Two-electron density-matrix bounds for selenium dioxide (SeO₂) with Se–O1 at 3.2 Å, (8e, 7o)

The model geometry is C2v, with these bond lengths in Å: each Se–O 1.60. Angle: O1–Se–O2 115°. From there Se–O1 is set to 3.2 Å, the pieces moving rigidly. H is the Coulomb Hamiltonian of 8 electrons in the 7 natural orbitals of a ¹A′ CASSCF/cc-pVDZ solution, with 21 inner orbitals (17 a′, 4 a″) kept full. This finite model is defined by its integrals in double precision, and its lower bounds say nothing about the continuum.

Orbitals (Cs labels; main atomic weights):
1 (a″): π(Se–O2); O2 2p 51%, Se 4p 48%
2 (a′): σ(Se–O2); O2 2p 63%, Se 4p 33%
3 (a′): σ(Se–O1); O1 2p 53%, Se 4p 36%
4 (a″): mixed π; O1 2p 39%, Se 4p 31%
5 (a″): π*(Se–O); O1 2p 61%, Se 4p 20%
6 (a′): σ*(Se–O1); O1 2p 47%, Se 4p 41%
7 (a′): σ*(Se–O2); Se 4p 51%, O2 2p 25%

The determinant Φ with occupations |2222000⟩ lies at −2548.9328 hartree. E is H's lowest singlet eigenvalue, in millihartree (mEh) from there, and −E will be called the correlation energy. How closely does each positivity condition bound E, and what does it forbid?

Energy bounds are rounded outwards (lower ones down, upper ones up). The gaps and percentages that follow come from the printed numbers, and are rounded down where marked ≥.

⟨H⟩ is linear in the one- and two-electron density matrices (the moments), so its minimum under conditions that every state obeys is a lower bound, here certified in interval arithmetic. The minimizing moments are called the optimum. With annihilators a, occupations n = a†a and their total N, ⟨B†B⟩ ≥ 0 for any linear combination B of monomials aa (D), a†a† (Q) or a†a (G). For aaa (T1) or a†aa (T2), the three-electron terms cancel in ⟨B†B + BB†⟩ ≥ 0. The moments are spin-invariant, and obey the sum rules ⟨X(N − 8)⟩ = ⟨XS_z⟩ = 0 for X = 1 or a†a. So the 8 electrons form 10 singlet and 18 triplet pairs, and the 6 holes 6 and 9. The 353 distinct moments fill blocks of these sizes.
operators | A′ | A″
D, Q, spin 0 | 16 | 12
D, Q, spin 1 | 9 | 12
G, spin 0 | 25 | 24
G, spin 1 | 25 | 24
T1, spin 1/2 | 56 | 56
T1, spin 3/2 | 16 | 19
T2, spin 1/2 | 172 | 171
T2, spin 3/2 | 72 | 75

H couples Φ by V = 372 mEh to a function with occupations |2211110⟩ that lies Δ = 476 above it, so those two alone reach about Δ/2 − √(V² + Δ²/4) = −204. Full CI (254 ¹A′ functions) gives a state Ψ with the leading weights |2222000⟩ 0.236, |2211110⟩ 0.218, |2220200⟩ 0.206, |2202020⟩ 0.138, |2200220⟩ 0.127, |2221100⟩ 0.028 and occupations 1.978, 1.960, 1.194, 1.053, 0.968, 0.806, 0.040. With such a weight, Φ may lie well above the Hartree–Fock determinant, which would make relative gaps look smaller. Ψ proves E ≤ −501.200 and is numerically exact, so a lower bound's gap to that is its own slack. Among cheaper upper bounds, CISD (49 functions) gives −407, CISDT (131 functions) gives −430 and CISDTQ (218 functions) gives −494.8.

In the ladder, Pauli caps each spin orbital at one electron. An eigenvalue is the least value of a condition's mean square over B with coefficients of norm 1, and the last column has those below −10⁻⁵ of the next two conditions, at each optimum.
conditions | E ≥ | gap | gap over −E | seconds | eigenvalues
D | −6240 | 5738.8 | 1145% | 0.04 | Q −3.0, G −12
D+Pauli | −5792 | 5290.8 | 1056% | 0.04 | Q −1.0, G −6.0
DQ | −1453 | 951.8 | 190% | 0.05 | G −1.2, T1 −0.50
DG | −537.9 | 36.7 | 7.3% | 0.09 | Q −0.15, T1 −0.15
DQG | −509.50 | 8.30 | 1.7% | 0.09 | T1 −0.049, T2 −0.079
DQG+T1 | −503.41 | 2.21 | 0.44% | 0.2 | T2 −0.0070
DQG+T2 | −502.288 | 1.088 | 0.22% | 1.3 | T1 −0.0014
DQG+T1+T2 | −502.129 | 0.929 | 0.19% | 1.5 | –

D alone lets orbital 2 [σ(Se–O2)] hold 3.26 electrons, and Pauli closes 7.8% of the D gap.

The D+Pauli optimum violates Q, for example on orbital 2 [σ(Se–O2)]. For B = a†₂↑a†₂↓, B†B = (1−n₂↑)(1−n₂↓) = 1 − n₂↑ − n₂↓ + n₂↑n₂↓ has the mean 0.009 in Ψ, but −0.637 in that optimum. In all, Q closes 82% of the D+Pauli gap. Imposing this inequality alone gives E ≥ −5528, or 6.1% of the gain from Q.

The DQ optimum violates G, for example on orbitals 3 [σ(Se–O1)], 4 [mixed π], 5 [π*(Se–O)] and 6 [σ*(Se–O1)]. Take B₁ = a†₃↑a₄↑ and B₂ = a†₆↓a₅↓.
rounded mean of | Ψ | DQ
B₁†B₁ = (1−n₃↑)n₄↑ = n₄↑ − n₃↑n₄↑ | 0.247 | 0.026
B₂†B₂ = n₅↓(1−n₆↓) = n₅↓ − n₅↓n₆↓ | 0.324 | 0.022
B₁†B₂ = a†₄↑a₃↑a†₆↓a₅↓ = a†₄↑a†₆↓a₅↓a₃↑ | −0.227 | −0.329
In the last column the cross term's size exceeds the Cauchy–Schwarz limit √(0.026×0.022) = 0.024. For B = B₁ + B₂, ⟨B†B⟩ = 0.026 + 0.022 − 2×0.329 = −0.610, against 0.117 in Ψ. In all, G closes 99.1% of the DQ gap. Imposing this 2×2 block alone gains next to nothing. All of G on these 4 orbitals gives E ≥ −1381, or 7.6% of the gain from G.

The DG optimum violates Q, for example on orbitals 1 [π(Se–O2)], 4 [mixed π] and 5 [π*(Se–O)]. Take B₁ = a†₅↑a†₅↓, B₂ = a†₄↑a†₄↓ and B₃ = a†₁↑a†₁↓.
rounded mean of | Ψ | DG
B₁†B₁ = (1−n₅↑)(1−n₅↓) = 1 − n₅↑ − n₅↓ + n₅↑n₅↓ | 0.377 | 0.406
B₂†B₂ = (1−n₄↑)(1−n₄↓) = 1 − n₄↑ − n₄↓ + n₄↑n₄↓ | 0.337 | 0.357
B₃†B₃ = (1−n₁↑)(1−n₁↓) = 1 − n₁↑ − n₁↓ + n₁↑n₁↓ | 0.000 | 0.026
B₁†B₂ = a₅↓a₅↑a†₄↑a†₄↓ = a†₄↑a†₄↓a₅↓a₅↑ | −0.357 | −0.368
B₁†B₃ = a₅↓a₅↑a†₁↑a†₁↓ = a†₁↑a†₁↓a₅↓a₅↑ | −0.002 | −0.068
B₂†B₃ = a₄↓a₄↑a†₁↑a†₁↓ = a†₁↑a†₁↓a₄↓a₄↑ | 0.002 | −0.094
For B = B₁ + B₂ + B₃, the last column gives ⟨B†B⟩ = 0.406 + 0.357 + 0.026 − 2×0.368 − 2×0.068 − 2×0.094 = −0.271, against 0.000 in Ψ. In all, Q closes 77% of the DG gap. Imposing this 3×3 block alone gives E ≥ −536.8, or 3.9% of the gain from Q. All of Q on these 3 orbitals gives E ≥ −520.66, or 61% of that gain.

The DQG optimum violates T1, for example on orbitals 3 [σ(Se–O1)], 4 [mixed π], 5 [π*(Se–O)] and 6 [σ*(Se–O1)]. Take B₁ = a₆↓a₆↑a₄↑ and B₂ = a₆↑a₅↓a₃↑ (braces are anticommutators).
rounded mean of | Ψ | DQG
{B₁†, B₁} = n₄↑n₆↑n₆↓ + (1−n₄↑)(1−n₆↑)(1−n₆↓) = 1 − n₄↑ − n₆↑ − n₆↓ + n₄↑n₆↑ + n₄↑n₆↓ + n₆↑n₆↓ | 0.376 | 0.474
{B₂†, B₂} = n₃↑n₅↓n₆↑ + (1−n₃↑)(1−n₅↓)(1−n₆↑) | 0.150 | 0.035
{B₁†, B₂} = −[n₆↑ + (1−n₆↑)]a†₄↑a†₆↓a₅↓a₃↑ = −a†₄↑a†₆↓a₅↓a₃↑ | 0.227 | 0.166
In the last column the cross term's size exceeds the Cauchy–Schwarz limit √(0.474×0.035) = 0.129. For B = B₁ − 3B₂, ⟨B†B + BB†⟩ = 0.474 + 9×0.035 − 6×0.166 = −0.207, against 0.364 in Ψ. In all, T1 closes 73% of the DQG gap. Imposing this 2×2 block alone gives E ≥ −509.45, or 0.8% of the gain from T1. All of T1 on these 4 orbitals gives E ≥ −508.97, or 8.7% of that gain.

The DQG optimum violates T2, for example on orbitals 3 [σ(Se–O1)], 4 [mixed π], 5 [π*(Se–O)] and 6 [σ*(Se–O1)]. Take B₁ = a†₅↓a₆↑a₄↑ and B₂ = a†₆↓a₆↑a₃↑.
rounded mean of | Ψ | DQG
{B₁†, B₁} = n₄↑(1−n₅↓)n₆↑ + (1−n₄↑)n₅↓(1−n₆↑) = n₅↓ − n₄↑n₅↓ + n₄↑n₆↑ − n₅↓n₆↑ | 0.352 | 0.428
{B₂†, B₂} = n₃↑n₆↑(1−n₆↓) + (1−n₃↑)(1−n₆↑)n₆↓ | 0.150 | 0.034
{B₁†, B₂} = −[n₆↑ + (1−n₆↑)]a†₄↑a†₆↓a₅↓a₃↑ = −a†₄↑a†₆↓a₅↓a₃↑ | 0.227 | 0.166
In the last column the cross term's size exceeds the Cauchy–Schwarz limit √(0.428×0.034) = 0.121. For B = B₁ − 2B₂, ⟨B†B + BB†⟩ = 0.428 + 4×0.034 − 4×0.166 = −0.100, against 0.044 in Ψ. In all, T2 closes 87% of the DQG gap. Imposing this 2×2 block alone gives E ≥ −509.42, or 1.1% of the gain from T2. All of T2 on these 4 orbitals gives E ≥ −508.62, or 12% of that gain.

The DQG+T1 optimum violates T2, for example on orbitals 1 [π(Se–O2)], 2 [σ(Se–O2)] and 7 [σ*(Se–O2)]. Take B₁ = a†₁↓a₂↑a₁↑ and B₂ = a†₇↓a₇↑a₂↑.
rounded mean of | Ψ | DQG+T1
{B₁†, B₁} = n₁↑(1−n₁↓)n₂↑ + (1−n₁↑)n₁↓(1−n₂↑) = n₁↓ − n₁↑n₁↓ + n₁↑n₂↑ − n₁↓n₂↑ | 0.0087 | 0.0058
{B₂†, B₂} = n₂↑n₇↑(1−n₇↓) + (1−n₂↑)(1−n₇↑)n₇↓ | 0.0003 | 0.0002
{B₁†, B₂} = −[n₂↑ + (1−n₂↑)]a†₁↑a†₇↓a₇↑a₁↓ = −a†₁↑a†₇↓a₇↑a₁↓ | −0.0014 | −0.0021
In the last column the cross term's size exceeds the Cauchy–Schwarz limit √(0.0058×0.0002) = 0.0011. For B = B₁ + 2B₂, ⟨B†B + BB†⟩ = 0.0058 + 4×0.0002 − 4×0.0021 = −0.0018, against 0.0043 in Ψ. In all, T2 closes 58% of the DQG+T1 gap. Imposing this 2×2 block alone gives E ≥ −503.36, or 3.9% of the gain from T2. All of T2 on these 3 orbitals gives E ≥ −503.35, or 4.7% of that gain.

The optima's moments, here and above, are uncertified. In this selection, n with no arrow counts both spins, and S is an orbital's spin.
rounded mean of | Ψ | DQG+T1+T2 | DQG+T1 | DQG | DQ
n₁ | 1.978 | 1.975 | 1.974 | 1.965 | 1.621
n₂ | 1.960 | 1.958 | 1.957 | 1.950 | 1.635
n₃ | 1.194 | 1.206 | 1.215 | 1.261 | 1.328
n₄ | 1.053 | 1.072 | 1.082 | 1.053 | 0.854
n₅ | 0.968 | 0.946 | 0.934 | 0.920 | 0.894
n₆ | 0.806 | 0.801 | 0.793 | 0.803 | 1.303
n₇ | 0.040 | 0.043 | 0.045 | 0.048 | 0.365
a†₆↑a†₆↓a₃↓a₃↑ | −0.375 | −0.383 | −0.390 | −0.432 | −0.006
a†₅↑a†₅↓a₄↓a₄↑ | −0.357 | −0.362 | −0.371 | −0.403 | −0.031
a†₇↑a†₇↓a₂↓a₂↑ | −0.095 | −0.098 | −0.100 | −0.102 | −0.194
S₅·S₆ | −0.115 | −0.118 | −0.112 | −0.040 | 0.149
S₃·S₄ | −0.114 | −0.117 | −0.111 | −0.056 | 0.130

So −502.129 ≤ E ≤ −501.200. CISD provably holds at least 407/509.50 ≥ 79.8% of the correlation energy by DQG, and 407/502.129 ≥ 81.0% by DQG+T1+T2.